Ising model on the close-packed bilayer, with J₁, J₁′, J₃, Y and h

The infinite close-packed bilayer consists of the integer points (x, y, z) with z = 0 or 1 and x − y ≡ z mod 3, with metric R² = x² + xy + y² + 2z². Each site has a spin σ = ±1, and H = Σ J σᵢσⱼ + Σ Y σᵢσⱼσₖσₗ − Σ h σᵢ, counting each pair once, with couplings labelled by symmetry class. Y acts on every image of the regular tetrahedron (2,−1,0), (0,0,0), (1,1,0), (1,0,1) (1 per site).

class | R² | example | pairs per site
1 | 3 | (0,0,0) to (1,1,0), Δz = 0 | 3
1′ | 3 | (0,0,0) to (1,0,1), Δz = ±1 | 3/2
3 | 9 | (0,0,0) to (3,0,0), Δz = 0 | 3

Bound the ground-state energy per site, E₀, for (J₁, J₁′, J₃, Y, h) = (−10, −6, 9, −5, 1), (5, 5, −1, −3, 9) and (3, 2, −1, 1, 21).

With spatial averages M = ⟨σ⟩, C = ⟨σᵢσⱼ⟩ and U = ⟨σᵢσⱼσₖσₗ⟩, the energy per site is E = 3J₁C₁ + (3/2)J₁′C₁′ + 3J₃C₃ + YU − hM. An inequality that holds in every state of a small cluster can be averaged over all the cluster's symmetry images. That makes it a linear constraint on these moments in any configuration, periodic or not. Below, a, b, c, … are the values on a cluster's sites, in order, and brackets give the classes of their pairs. Each step adds a constraint that the last optimum violates, and minimizes E again. The steps were picked from a wider search, with the final certificate known.

For (−10, −6, 9, −5, 1), E = −M − 30C₁ − 9C₁′ + 27C₃ − 5U. Term by term, E ≥ −72 at the moments (M, C₁, C₁′, C₃, U) = (1, 1, 1, −1, 1).
On the pair a (0,0,0), b (3,0,0) [in class 3], L₁ = ⟨(1−a)(1−b)⟩ = 1 − 2M + C₃ ≥ 0. It was −2 at the last optimum; now linear programming gives E ≥ −71 at (0, 1, 1, −1, 1).
On the triangle a (0,0,0), b (3,0,0), c (1,1,0) [ac, bc in class 1; ab in 3], ⟨(a+b−c)²⟩ = 3 − 4C₁ + 2C₃ ≥ 1, as the sum is odd, so L₂ = 1 − 2C₁ + C₃ ≥ 0. It was −2; now E ≥ −41 at (0, 0, 1, −1, 1).
On (0,0,0), (3,0,0), (0,3,0) [all pairs in class 3], (a+b+c)² ≥ 1 gives L₃ = 1 + 3C₃ ≥ 0. It was −2; now E ≥ −100/3 at (1/3, 1/3, 1, −1/3, 1).
On (0,0,0), (1,1,0), (1,0,1) [ab in 1; ac, bc in 1′], (a+b−c)² ≥ 1 gives L₄ = 1 + C₁ − 2C₁′ ≥ 0. It was −2/3; now E ≥ −91/3 at (1/3, 1/3, 2/3, −1/3, 1).
On the centred triangle a (0,0,0), b (3,0,0), c (1,1,0), d (0,3,0) [ac, bc, cd in 1; ab, ad, bd in 3], ⟨(a+b−c+d−1)²⟩ = 5 − 4M − 6C₁ + 6C₃ ≥ 1, so L₅ = 2 − 2M − 3C₁ + 3C₃ ≥ 0. It was −2/3; now E ≥ −30 at (0, 1/3, 2/3, −1/3, 1).
On the regular tetrahedron a (2,−1,0), b (0,0,0), c (1,1,0), d (1,0,1) [ab, ac, bc in 1; ad, bd, cd in 1′; abcd in U], ⟨(1−a)(1−b)(1−c)(1+d) + (1+a)(1+b)(1+c)(1−d)⟩ = 2 + 6C₁ − 6C₁′ − 2U, so L₆ = 1 + 3C₁ − 3C₁′ − U ≥ 0. It was −1; now E ≥ −27 at (0, 1/3, 1/3, −1/3, 1).
The certificate is E + 27 = (75/4)L₂ + (9/4)L₃ + (1/2)L₅ + 3L₆ + 2(1 − U), in which no term is negative. From above, a search of periodic cells suggests σ = −1 only where x − y + 2z ≡ 0, 1 mod 4 (8-site cell). Per cell 8 of 24, 4 of 12 and 16 of 24 pairs are antiparallel, which matches the optimum, so E₀ = −27.
Relative to the ordering energy (a uniformly random configuration’s energy minus this one’s), 27, the gap went 167%, 163%, 52%, 23%, 12%, 11%, 0, and dropping one constraint reopens it to 93% (L₂), 17% (L₃), 1.2% (L₅) or 11% (L₆). For general couplings the multipliers are (−6J₁ − 3J₁′ − 3h)/4 on L₂, (2J₁ + J₁′ + 4J₃ − h)/4 on L₃, h/2 on L₅, −J₁′/2 on L₆ and (J₁′ − 2Y)/2 on (1 − U). Varying h alone, the proof holds for 0 ≤ h ≤ 10. Above 10 the structure is beaten by σ = +1 everywhere, with moments (1, 1, 1, 1, 1).

For (5, 5, −1, −3, 9), E = −9M + 15C₁ + (15/2)C₁′ − 3C₃ − 3U. With L₁ to L₆, E ≥ −75/2 at (1, −1, −1, 1, 1).
On (0,0,0), (1,1,0) [in class 1], L₇ = ⟨(1−a)(1−b)⟩ = 1 − 2M + C₁ ≥ 0. It was −2; now E ≥ −57/2 at (0, −1, −1, 1, 1).
On the sites of L₄, (a+b+c)² ≥ 1 gives L₈ = 1 + C₁ + 2C₁′ ≥ 0. It was −2; now E ≥ −33/2 at (1/3, −1/3, −1/3, 1, 1).
On the regular tetrahedron a (2,−1,0), b (0,0,0), c (1,1,0), d (1,0,1) [ab, ac, bc in 1; ad, bd, cd in 1′], ⟨(a+b+c+d−1)²⟩ = 5 − 8M + 6C₁ + 6C₁′ ≥ 1, so L₉ = 2 − 4M + 3C₁ + 3C₁′ ≥ 0. It was −4/3; now E ≥ −27/2 at (0, −1/3, −1/3, 1, 1).
On a (2,−1,0), b (0,0,0), c (3,0,0), d (1,1,0), e (1,0,1), f (0,2,1) [ab, ac, ad, bd, cd, ef in 1; ae, be, de, df in 1′; bf, ce in a further class 2, with R² = 6; bc in 3; af, cf in a further class 3′, with R² = 9], ⟨(a+2b−c+d+2e+f−1)²⟩ = 13 − 12M + 10C₁ + 18C₁′ − 4C₃ ≥ 1, so L₁₀ = 6 − 6M + 5C₁ + 9C₁′ − 2C₃ ≥ 0. It was −2/3; now E ≥ −25/2 at (0, −1/3, −1/3, 2/3, 1).
On a (0,0,0), b (1,1,0), c (−1,2,0), d (0,3,0), e (1,0,1), f (0,2,1), add these lines, whose means follow the arrows:
  2ef + bc + bd + cd → 5C₁
  3df + 2(ae + be) + bf + cf → 9C₁′
  −4ad → −4C₃
  2ce − 2af → 0, in class 2
  −bcdf → −U
Over 2⁶ states the least sum is −7, so L₁₁ = 7 + 5C₁ + 9C₁′ − 4C₃ − U ≥ 0. It was −4/3; now E ≥ −165/14 at (2/7, −1/7, −1/7, 1, 1).
On the regular tetrahedron a (2,−1,0), b (0,0,0), c (1,1,0), d (1,0,1), add:
  −2(a + b + c + d) → −8M
  ab + ac + bc → 3C₁
  ad + bd + cd → 3C₁′
  −abcd → −U
Over 2⁴ states the least sum is −3, so L₁₂ = 3 − 8M + 3C₁ + 3C₁′ − U ≥ 0. It was −8/7; now E ≥ −23/2 at (0, −1/3, −1/3, 1/3, 1).
The certificate is E + 23/2 = (7/4)L₆ + (7/4)L₉ + (3/4)L₁₁ + (1/4)L₁₂ + (1/4)(1 − U). Take σ = −1 only where y + 2z ≡ 0, 1 mod 4 (8-site cell). Per cell 16 of 24, 8 of 12 and 8 of 24 pairs are antiparallel, which matches the optimum, so E₀ = −23/2.
Relative to the ordering energy, 23/2, the gap went 226%, 148%, 43%, 17%, 8.7%, 2.5%, 0, and dropping one constraint reopens it to 43% (L₆), 5.0% (L₉), 8.7% (L₁₁) or 2.5% (L₁₂). The simpler choice of σ = −1 only where 3x + z ≡ 0, 1, 6 mod 9 (6-site cell) has moments (0, −1/3, −1/9, 1, 1/3), so the certificate's nonzero terms are L₉ = 2/3, L₁₂ = 4/3 and 1 − U = 2/3, and it lies (7/4)·(2/3) + (1/4)·(4/3) + (1/4)·(2/3) = 5/3 above the lower bound.

For (3, 2, −1, 1, 21), E = −21M + 9C₁ + 3C₁′ − 3C₃ + U. With L₁ to L₁₂, E ≥ −15 at (1, 1, 1/3, 1, −1).
On (0,0,0), (1,0,1) [in class 1′], L₁₃ = ⟨(1−a)(1−b)⟩ = 1 − 2M + C₁′ ≥ 0. It was −2/3; now E ≥ −29/2 at (1/2, 0, 0, 1, −1).
On the sites of L₁₀, ⟨(a+2b−c+d+2e+f−3)²⟩ = 21 − 36M + 10C₁ + 18C₁′ − 4C₃ ≥ 1, so L₁₄ = 10 − 18M + 5C₁ + 9C₁′ − 2C₃ ≥ 0. It was −1; now E ≥ −71/5 at (3/5, 1/5, 1/5, 1, −1).
On the sites of L₁₂, add:
  2d − 2(a + b + c) → −4M
  ab + ac + bc → 3C₁
  −(ad + bd + cd) → −3C₁′
  abcd → U
Over 2⁴ states the least sum is −3, so L₁₅ = 3 − 4M + 3C₁ − 3C₁′ + U ≥ 0. It was −2/5; now E ≥ −97/7 at (3/7, −1/7, 1/21, 1, −5/7).
On a (2,−1,0), b (0,0,0), c (3,0,0), d (1,1,0), e (1,0,1), f (2,1,1), g (0,2,1), add:
  −2(a + b + f + g) → −8M
  ab + fg → 2C₁
  2(be + cf) → 4C₁′
  −4bc → −4C₃
  af + bg − 2ce → 0, in class 2
  ag − bf → 0, in class 3′
  abde + defg → 2U
Over 2⁷ states the least sum is −8, so L₁₆ = 4 − 4M + C₁ + 2C₁′ − 2C₃ + U ≥ 0. It was −10/21; now E ≥ −40/3 at (2/3, 1/3, 1/3, 1, −1/3).
The certificate is E + 40/3 = (25/18)L₁₂ + (1/6)L₁₃ + (11/9)L₁₅ + (7/6)L₁₆ + (2/3)(1 − C₃). Take σ = −1 only where 3x + z ≡ 0 mod 9 (6-site cell). Per cell 6 of 18, 3 of 9 and 0 of 18 pairs are antiparallel, which matches the optimum, so E₀ = −40/3.
Relative to the ordering energy, 40/3, the gap went 13%, 8.8%, 6.5%, 3.9%, 0, and dropping one constraint reopens it to 0.50% (L₁₂), 0.50% (L₁₃) or 3.9% (L₁₆). Dropping just L₁₅ costs nothing. As C₁′ = 1/3 + (1/9)L₁₂ − (2/3)L₁₃ − (2/9)L₁₅ + (1/3)L₁₆ − (2/3)(1 − C₃), any configuration within ε of E₀ has 1/3 − 4ε ≤ C₁′ ≤ 1/3 + (2/7)ε.

The searches whose results were kept took 1 s.